Nucleation of superconductivity in a film in a stepped magnetic field

The linearized Ginzburg–Landau operator H = −∂²/∂x² + (−i∂/∂y − A(x))² acts in the continuum strip, with ∂ψ/∂x = ½ψ at x = 0 and ∂ψ/∂x = 0 at x = 1.5. The field B = A′ is 0 for 0 < x < 1 and 2 for 1 < x < 1.5, and A(0) = 0. Enclose E, the bottom of the spectrum.

Bounds are rounded outwards (lower ones down, upper ones up), and the least values of G and the parabolas' minima are rounded down. Gaps come from the printed numbers.

Here A = 0 and 2x − 2 in turn. For ψ = e^(iky)f(x), the potential for f is (A − k)², with lowest level E(k).

From above, take f = 27 + 12x − 4x² on 0 < x < 1.5.
x | ∫f² | ∫f′² | ∫Af² | ∫A²f²
0 to 1 | 5041/5 | 208/3 | 0 | 0
1 to 1.5 | 6361/10 | 8/3 | 19261/60 | 45109/210
The best k is ⟨A⟩ ≈ 0.1952, with energy 0.0438 + 0.1306 − 0.0381 + 0.2217 (the last from the boundary), so E ≤ 0.358.

At k = 0.2, for any continuous F, expanding ∫(f′ + Ff)² ≥ 0 bounds E(k) by the least of G = F′ − F² + (A − 0.2)².
x | F | G | least
0 to 0.25 | −0.5 + 0.48x | 0.27 + 0.48x − 0.2304x² | 0.270
0.25 to 0.5 | −0.48 + 0.4x | 0.2096 + 0.384x − 0.16x² | 0.295
0.5 to 0.75 | −0.44 + 0.32x | 0.1664 + 0.2816x − 0.1024x² | 0.281
0.75 to 1 | −0.41 + 0.28x | 0.1519 + 0.2296x − 0.0784x² | 0.280
1 to 1.25 | −0.45 + 0.32x | 4.9575 − 8.512x + 3.8976x² | 0.310
1.25 to 1.5 | −0.3 + 0.2x | 4.95 − 8.68x + 3.96x² | 0.287
The boundary terms have the right sign, as F(0) = −0.5 ≥ −0.5 and F(1.5) = 0 ≤ 0, so E(0.2) ≥ 0.270, against an uncertified estimate of 0.357.

A ranges from 0 to 1, and beyond those k the potential only rises. In between, E(k) − k² is a minimum of functions linear in k, so it's concave and lies above its chords. Fine step potentials bound E(k) at each node:
k | E(k) ≥ | parabola below E back to the last node (rounded) | its minimum
0 | 0.391 | – | –
0.2 | 0.357 | k² − 0.3700k + 0.3910 | 0.356 at 0.19
1 | 0.976 | k² − 0.4263k + 0.4023 | 0.356 at 0.21
The weakest stretch, 0 to 0.2, gives E ≥ 0.356.

Finite elements at k = 0.192 give E ≤ 0.357001. Adding nodes where the bound is weakest, with each E(k) bounded to five places:
nodes | weakest k | lower | gap/max abs(B) | seconds
2 | 0.21 | 0.3488 | 0.0041 | 0.03
4 | 0.21 | 0.35686 | 7.1e-5 | 0.06
5 | 0.19 | 0.356951 | 2.5e-5 | 0.07
With 5 nodes, the parabolas stay above the unrounded upper bound outside [0.16, 0.2], so any minimizing k lies there.

At k = 0.192, ⟨x⟩ ≈ 0.81, ⟨(A − k)²⟩ ≈ 0.0910 and E″ ≈ 1.9, and the regions hold 0.6173 and 0.3827 of the state (uncertified).